Overlapping pair projectors on a triangle with three tails

Each site has d states, and Pᵢⱼ projects two sites on the pair state (i,j) = Σₖ|kk⟩/√d. Enclose the lowest eigenvalue E₀ of
  (a) H = −3P₁₂ − 3P₁₃ − 2P₁₄ − 3P₂₃ − 2P₂₅ − 2P₃₆, with d = 5
  (b) H = −P₁₂ − P₁₃ − 3P₁₄ − P₂₃ − 4P₂₅ − 3P₃₆, with d = 3
  (c) H = −4P₁₂ − 4P₁₃ − P₁₄ − 4P₂₃ − P₂₅ − P₃₆, with d = 3
  (d) H = −3P₁₂ − 3P₁₃ − 2P₁₄ − 3P₂₃ − 2P₂₅ − 2P₃₆, with d = 3

Bounds, including intermediate ones, are rounded outwards (lower ones down, upper ones up). Percentages come from the rounded numbers as printed.

(a) Giving each term its own lowest eigenvalue, E₀ ≥ −15. Two projectors that share a site obey PP′P = P/d², so their ranges overlap by 1/d. Divide each bond's coupling into weights w for its two ends. Around one site, Σ wP is then at most the top eigenvalue of the Gram matrix with diagonal w and other entries √(ww′)/d. That matrix is diagonal plus rank one, so a number λ, no less than any w, is at least that eigenvalue if Σ w/(dλ − (d − 1)w) ≤ 1. Split −H into the left sides of
  (3/2)P₁₂ + (3/2)P₁₃ + 2P₁₄ ≤ 2.4, as 1.5/6 + 1.5/6 + 2/4 = 1
  (3/2)P₁₂ + (3/2)P₂₃ + 2P₂₅ ≤ 2.4, as 1.5/6 + 1.5/6 + 2/4 = 1
  (3/2)P₁₃ + (3/2)P₂₃ + 2P₃₆ ≤ 2.4, as 1.5/6 + 1.5/6 + 2/4 = 1
So E₀ ≥ −36/5 = −7.2.

For an upper bound, take 2a + b + c with a = (1,4)(2,5)(3,6), b = (1,2)(3,6)(4,5), c = (1,3)(2,5)(4,6). Two such products, drawn together, form loops, and overlap by d^(loops − pairs). Pᵢⱼ multiplies that by 1 if i and j are an odd number of steps apart on a loop, by 1/d if an even number, and by 1/d² if on different loops. So
  ⟨a|H|a⟩ = −(6 + 9/25) = −159/25
  ⟨a|b⟩ = 1/5, ⟨a|H|b⟩ = −(1/5)(9 + 6/25) = −231/125
  ⟨a|c⟩ = 1/5, ⟨a|H|c⟩ = −(1/5)(9 + 6/25) = −231/125
  ⟨b|H|b⟩ = −(5 + 10/25) = −27/5
  ⟨b|c⟩ = 1/25, ⟨b|H|c⟩ = −(1/25)(12 + 3/5) = −63/125
  ⟨c|H|c⟩ = −(5 + 10/25) = −27/5
and ⟨H⟩ = [4·(−159/25) + 4·(−231/125) + 4·(−231/125) − 27/5 + 2·(−63/125) − 27/5]/[4 + 4·(1/5) + 4·(1/5) + 1 + 2·(1/25) + 1] = −6.775.

Hence −7.2 ≤ E₀ ≤ −6.775, a gap of 6.9% of the trial energy's depth below the spectrum's mean (at −3/5).

(b) Term by term, E₀ ≥ −13. Split −H into the left sides of
  (1/2)P₁₂ + (1/2)P₁₃ + 3P₁₄ ≤ 3.14, as 0.5/8.42 + 0.5/8.42 + 3/3.42 ≤ 0.9960
  (1/2)P₁₂ + (1/2)P₂₃ + 4P₂₅ ≤ 4.13, as 0.5/11.39 + 0.5/11.39 + 4/4.39 ≤ 0.9990
  (1/2)P₁₃ + (1/2)P₂₃ + 3P₃₆ ≤ 3.14, as 0.5/8.42 + 0.5/8.42 + 3/3.42 ≤ 0.9960
So E₀ ≥ −10.41.

For an upper bound, take 4a + b with a = (1,4)(2,5)(3,6), b = (1,3)(2,5)(4,6). So
  ⟨a|H|a⟩ = −(10 + 3/9) = −31/3
  ⟨a|b⟩ = 1/3, ⟨a|H|b⟩ = −(1/3)(11 + 2/9) = −101/27
  ⟨b|H|b⟩ = −(5 + 8/9) = −53/9
and ⟨H⟩ = [16·(−31/3) + 8·(−101/27) − 53/9]/[16 + 8·(1/3) + 1] = −5431/531 ≤ −10.2278.

Hence −10.41 ≤ E₀ ≤ −10.2278, a gap of 2.1% of the trial energy's depth below the spectrum's mean (at −13/9). Numerically (uncertified) E₀ ≈ −10.3843, so the upper bound has 86% of the slack.

(c) Term by term, E₀ ≥ −15. Split −H into the left sides of
  2P₁₂ + 2P₁₃ + P₁₄ ≤ 2.91, as 2/4.73 + 2/4.73 + 1/6.73 ≤ 0.9943
  2P₁₂ + 2P₂₃ + P₂₅ ≤ 2.91, as 2/4.73 + 2/4.73 + 1/6.73 ≤ 0.9943
  2P₁₃ + 2P₂₃ + P₃₆ ≤ 2.91, as 2/4.73 + 2/4.73 + 1/6.73 ≤ 0.9943
So E₀ ≥ −8.73.

For an upper bound, take 2a + b + c with a = (1,2)(3,6)(4,5), b = (1,3)(2,6)(4,5), c = (1,6)(2,3)(4,5). So
  ⟨a|H|a⟩ = −(5 + 10/9) = −55/9
  ⟨a|b⟩ = 1/3, ⟨a|H|b⟩ = −(1/3)(9 + 4/3 + 2/9) = −95/27
  ⟨a|c⟩ = 1/3, ⟨a|H|c⟩ = −(1/3)(9 + 4/3 + 2/9) = −95/27
  ⟨b|H|b⟩ = −(4 + 11/9) = −47/9
  ⟨b|c⟩ = 1/3, ⟨b|H|c⟩ = −(1/3)(8 + 5/3 + 2/9) = −89/27
  ⟨c|H|c⟩ = −(4 + 11/9) = −47/9
and ⟨H⟩ = [4·(−55/9) + 4·(−95/27) + 4·(−95/27) − 47/9 + 2·(−89/27) − 47/9]/[4 + 4·(1/3) + 4·(1/3) + 1 + 2·(1/3) + 1] = −470/63 ≤ −7.4603.

Hence −8.73 ≤ E₀ ≤ −7.4603, a gap of 22% of the trial energy's depth below the spectrum's mean (at −5/3). Numerically E₀ ≈ −7.8672, so the lower bound has 68% of the slack.

(d) Term by term, E₀ ≥ −15. Split −H into the left sides of
  (3/2)P₁₂ + (3/2)P₁₃ + 2P₁₄ ≤ 2.82, as 1.5/5.46 + 1.5/5.46 + 2/4.46 ≤ 0.9979
  (3/2)P₁₂ + (3/2)P₂₃ + 2P₂₅ ≤ 2.82, as 1.5/5.46 + 1.5/5.46 + 2/4.46 ≤ 0.9979
  (3/2)P₁₃ + (3/2)P₂₃ + 2P₃₆ ≤ 2.82, as 1.5/5.46 + 1.5/5.46 + 2/4.46 ≤ 0.9979
So E₀ ≥ −8.46.

For an upper bound, take 2a + b + c with a = (1,4)(2,5)(3,6), b = (1,2)(3,6)(4,5), c = (1,3)(2,5)(4,6). So
  ⟨a|H|a⟩ = −(6 + 9/9) = −7
  ⟨a|b⟩ = 1/3, ⟨a|H|b⟩ = −(1/3)(9 + 6/9) = −29/9
  ⟨a|c⟩ = 1/3, ⟨a|H|c⟩ = −(1/3)(9 + 6/9) = −29/9
  ⟨b|H|b⟩ = −(5 + 10/9) = −55/9
  ⟨b|c⟩ = 1/9, ⟨b|H|c⟩ = −(1/9)(12 + 3/3) = −13/9
  ⟨c|H|c⟩ = −(5 + 10/9) = −55/9
and ⟨H⟩ = [4·(−7) + 4·(−29/9) + 4·(−29/9) − 55/9 + 2·(−13/9) − 55/9]/[4 + 4·(1/3) + 4·(1/3) + 1 + 2·(1/9) + 1] = −31/4 = −7.75.

Hence −8.46 ≤ E₀ ≤ −7.75, a gap of 12% of the trial energy's depth below the spectrum's mean (at −5/3). Numerically E₀ ≈ −8.1740, so the upper bound has 60% of the slack.